Bazley's matrices for the lowest Dᵒ state of two particles of masses 5 and 1 around a charge 6

In the continuum, with a fixed nucleus, in units of 1/6 bohr and 36 hartree,
H = p₁²/10 + p₂²/2 − 1/r₁ − 1/r₂ + 1/(6r₁₂).
Bound E, the bottom of the spectrum with L = 2 and odd parity.

Final and intermediate bounds are rounded outwards (lower ones down, upper ones up), with their coefficients rounded in the safe direction. Gaps come from the printed bounds.

1. No repulsion. The lowest Dᵒ levels Eₖ are −49/72 (2p3d), −21/32 (2p4d), −129/200 (2p5d) and −23/36 (2p6d), with the continuum at −5/8, so E ≥ −0.68056. The radial functions, before normalizing, are
2p of particle 1: r·e^(−5r/2); 3d of particle 2: r²e^(−r/3); 4d of particle 2: (12r² − r³)e^(−r/4); 5d of particle 2: (525r² − 70r³ + 2r⁴)e^(−r/5).

2. The matrix B of r₁₂. With x < y the two radii, r₁₂'s Legendre series contains (x²/(3y) + y)P₀ and (x⁴/(7y³) − x²/(3y))P₂. Call the radial integrals Dₖ. For example, particle 1's 2p cloud, spherically averaged, lies at a mean distance r + 0.4/r − (0.4/r + 1 + r + 5r²/12)e^(−5r) from a point at radius r.
B₁₁ = D₀ − D₂/5 ≈ 10.5531, with D₀ ≈ 10.5444, D₂ ≈ −0.0435
B₁₂ = D₀ − D₂/5 ≈ −3.37030, with D₀ ≈ −3.37239, D₂ ≈ −0.01043
B₂₂ = D₀ − D₂/5 ≈ 21.0299, with D₀ ≈ 21.0250, D₂ ≈ −0.0246
B₁₃ = D₀ − D₂/5 ≈ −1.32000, with D₀ ≈ −1.321181, D₂ ≈ −0.005929
B₂₃ = D₀ − D₂/5 ≈ −6.16646, with D₀ ≈ −6.16793, D₂ ≈ −0.00735
B₃₃ = D₀ − D₂/5 ≈ 34.5192, with D₀ ≈ 34.5160, D₂ ≈ −0.0158

3. Projecting the repulsion. On any span of these states, 1/(6r₁₂) ≥ B⁻¹/6 by Cauchy–Schwarz, while states outside it keep at least the next bare level. With 2p3d alone, B₁₁ ≤ 10.554 gives E ≥ min(−49/72 + 1/(6·10.554), −21/32) ≥ −0.66477.
For more states, let M = 6B + diag(1/(Eₖ − e)). By Sylvester's law of inertia, the projected operator has as many levels below e as there are Eₖ < e, less the number of M's negative pivots. Each M below comes from the rounded B, and its pivots have the same signs with the exact B.
With 2p4d added, at e = −0.66435, above one bare level, M ≈ [1.6114, −20.22180; −20.22180, 249.6362] has pivots 1.61, −4.13. So E ≥ −0.66435.
With 2p5d added, at e = −0.66423, above one bare level, M ≈ [2.0649, −20.22180, −7.92000; −20.22180, 251.4927, −36.99876; −7.92000, −36.99876, 259.1173] has pivots 2.06, 53.5, −16.8. So E ≥ −0.66423.
Likewise, at e = −0.64727, above two bare levels, M ≈ [33.2755, −20.22180, −7.92000; −20.22180, 14.8208, −36.99876; −7.92000, −36.99876, 647.6438] has pivots 33.3, 2.53, −44.7, so the second Dᵒ level is at least −0.64727.

4. A trial state. Couple the orbitals r·e^(−9r) (p) and r²e^(−r) (d), which have ⟨p²⟩ = 81 and 1, and ⟨1/r⟩ = 9/2 and 1/3.
The first has the potential 1/r − (1/r + 27/2 + 81r + 243r²)e^(−18r), which over the second's radial density (8r⁶/45)e^(−2r) gives F⁰ ≈ 1/3 − 0.00000033 − 0.00000135 − 0.00000283 − 0.00000340 ≈ 0.333325. Slater's other integral is F² = 0.006124815, and 1/r₁₂ gives F⁰ − F²/5 ≈ 0.332100.
Multiplying the exponents by t gives ⟨H⟩ ≤ 8.6t² − 4.777983t, whose minimum at t ≈ 0.2778 proves E ≤ −0.66363.

Result: −0.66423 ≤ E ≤ −0.66363. Relative to the trial energy's rise above step 1, 0.01693, the gaps are 6.7% (one state), 4.3% (two states) and 3.5% (three states). Removing the outer particle within this sector takes between 1.390 and 1.413 hartrees.

Second case. With a fixed nucleus, in units of 1/10 bohr and 100 hartree,
H = p₁²/10 + p₂²/2 − 1/r₁ − 1/r₂ + 1/(10r₁₂).

1. No repulsion. The lowest Dᵒ levels Eₖ are −49/72 (2p3d), −21/32 (2p4d), −129/200 (2p5d) and −23/36 (2p6d), with the continuum at −5/8, so E ≥ −0.680556. The radial functions, before normalizing, are
2p of particle 1: r·e^(−5r/2); 3d of particle 2: r²e^(−r/3); 4d of particle 2: (12r² − r³)e^(−r/4); 5d of particle 2: (525r² − 70r³ + 2r⁴)e^(−r/5).

2. The matrix B of r₁₂. With x < y the two radii, r₁₂'s Legendre series contains (x²/(3y) + y)P₀ and (x⁴/(7y³) − x²/(3y))P₂. Call the radial integrals Dₖ. For example, particle 1's 2p cloud, spherically averaged, lies at a mean distance r + 0.4/r − (0.4/r + 1 + r + 5r²/12)e^(−5r) from a point at radius r.
B₁₁ = D₀ − D₂/5 ≈ 10.55314, with D₀ ≈ 10.54444, D₂ ≈ −0.04350
B₁₂ = D₀ − D₂/5 ≈ −3.370304, with D₀ ≈ −3.372391, D₂ ≈ −0.010433
B₂₂ = D₀ − D₂/5 ≈ 21.02992, with D₀ ≈ 21.02500, D₂ ≈ −0.02460
B₁₃ = D₀ − D₂/5 ≈ −1.319996, with D₀ ≈ −1.3211814, D₂ ≈ −0.0059291
B₂₃ = D₀ − D₂/5 ≈ −6.166460, with D₀ ≈ −6.167929, D₂ ≈ −0.007346
B₃₃ = D₀ − D₂/5 ≈ 34.51916, with D₀ ≈ 34.51600, D₂ ≈ −0.01580

3. Projecting the repulsion. On any span of these states, 1/(10r₁₂) ≥ B⁻¹/10 by Cauchy–Schwarz, while states outside it keep at least the next bare level. With 2p3d alone, B₁₁ ≤ 10.554 gives E ≥ min(−49/72 + 1/(10·10.554), −21/32) ≥ −0.671081.
For more states, let M = 10B + diag(1/(Eₖ − e)).
With 2p4d added, at e = −0.670701, above one bare level, M ≈ [4.05549, −33.703040; −33.703040, 279.49856] has pivots 4.06, −0.59. So E ≥ −0.670701.
With 2p5d added, at e = −0.670589, above one bare level, M ≈ [5.19583, −33.703040, −13.199960; −33.703040, 280.03907, −61.664600; −13.199960, −61.664600, 384.27089] has pivots 5.20, 61.4, −2.45. So E ≥ −0.670589.
Likewise, at e = −0.650861, above two bare levels, M ≈ [71.85519, −33.703040, −13.199960; −33.703040, 24.73602, −61.664600; −13.199960, −61.664600, 515.81095] has pivots 71.9, 8.93, −2.35, so the second Dᵒ level is at least −0.650861.

4. A trial state. Couple the orbitals r·e^(−17r) (p) and r²e^(−2r) (d), which have ⟨p²⟩ = 289 and 4, and ⟨1/r⟩ = 17/2 and 2/3.
The first has the potential 1/r − (1/r + 51/2 + 289r + 4913r²/3)e^(−34r), which over the second's radial density (1024r⁶/45)e^(−4r) gives F⁰ ≈ 2/3 − 0.00000091 − 0.0000037 − 0.0000076 − 0.0000091 ≈ 0.666645. Slater's other integral is F² ≈ 0.013712, and 1/r₁₂ gives F⁰ − F²/5 ≈ 0.663903.
Multiplying the exponents by t gives ⟨H⟩ ≤ 30.9t² − 9.100276t, whose minimum at t ≈ 0.1473 proves E ≤ −0.670024.

Result: −0.670589 ≤ E ≤ −0.670024. Relative to the trial energy's rise above step 1, 0.010532, the gaps are 10.0% (one state), 6.4% (two states) and 5.4% (three states). Removing the outer particle within this sector takes between 4.502 and 4.559 hartrees.

Third case. With a fixed nucleus, in units of 1/20 bohr and 400 hartree,
H = p₁²/10 + p₂²/2 − 1/r₁ − 1/r₂ + 1/(20r₁₂).

1. No repulsion. As in the last case.

2. The matrix B of r₁₂. With x < y the two radii, r₁₂'s Legendre series contains (x²/(3y) + y)P₀ and (x⁴/(7y³) − x²/(3y))P₂. Call the radial integrals Dₖ. For example, particle 1's 2p cloud, spherically averaged, lies at a mean distance r + 0.4/r − (0.4/r + 1 + r + 5r²/12)e^(−5r) from a point at radius r.
B₁₁ = D₀ − D₂/5 ≈ 10.5531, with D₀ ≈ 10.5444, D₂ ≈ −0.0435
B₁₂ = D₀ − D₂/5 ≈ −3.37030, with D₀ ≈ −3.37239, D₂ ≈ −0.01043
B₂₂ = D₀ − D₂/5 ≈ 21.0299, with D₀ ≈ 21.0250, D₂ ≈ −0.0246
B₁₃ = D₀ − D₂/5 ≈ −1.32000, with D₀ ≈ −1.321181, D₂ ≈ −0.005929
B₂₃ = D₀ − D₂/5 ≈ −6.16646, with D₀ ≈ −6.16793, D₂ ≈ −0.00735
B₃₃ = D₀ − D₂/5 ≈ 34.5192, with D₀ ≈ 34.5160, D₂ ≈ −0.0158

3. Projecting the repulsion. On any span of these states, 1/(20r₁₂) ≥ B⁻¹/20 by Cauchy–Schwarz, while states outside it keep at least the next bare level. With 2p3d alone, B₁₁ ≤ 10.554 gives E ≥ min(−49/72 + 1/(20·10.554), −21/32) ≥ −0.675819.
For more states, let M = 20B + diag(1/(Eₖ − e)).
With 2p4d added, at e = −0.675592, above one bare level, M ≈ [9.5935, −67.40600; −67.40600, 472.2990] has pivots 9.59, −1.31. So E ≥ −0.675592.
With 2p5d added, at e = −0.675522, above one bare level, M ≈ [12.3953, −67.40600, −26.40000; −67.40600, 472.4868, −123.32920; −26.40000, −123.32920, 723.1473] has pivots 12.4, 106, −5.52. So E ≥ −0.675522.
Likewise, at e = −0.653565, above two bare levels, M ≈ [174.0120, −67.40600, −26.40000; −67.40600, 48.1585, −123.32920; −26.40000, −123.32920, 807.1382] has pivots 174, 22.0, −5.89, so the second Dᵒ level is at least −0.653565.

4. A trial state. Couple the orbitals r·e^(−8r) (p) and r²e^(−r) (d), which have ⟨p²⟩ = 64 and 1, and ⟨1/r⟩ = 4 and 1/3.
The first has the potential 1/r − (1/r + 12 + 64r + 512r²/3)e^(−16r), which over the second's radial density (8r⁶/45)e^(−2r) gives F⁰ ≈ 1/3 − 0.00000063 − 0.0000025 − 0.0000052 − 0.0000062 ≈ 0.333319. Slater's other integral is F² ≈ 0.007724, and 1/r₁₂ gives F⁰ − F²/5 ≈ 0.331774.
Multiplying the exponents by t gives ⟨H⟩ ≤ 6.9t² − 4.316744t, whose minimum at t ≈ 0.3128 proves E ≤ −0.675155.

Result: −0.675522 ≤ E ≤ −0.675155. Relative to the trial energy's rise above step 1, 0.005401, the gaps are 12.3% (one state), 8.1% (two states) and 6.8% (three states). Removing the outer particle within this sector takes between 20.06 and 20.21 hartrees.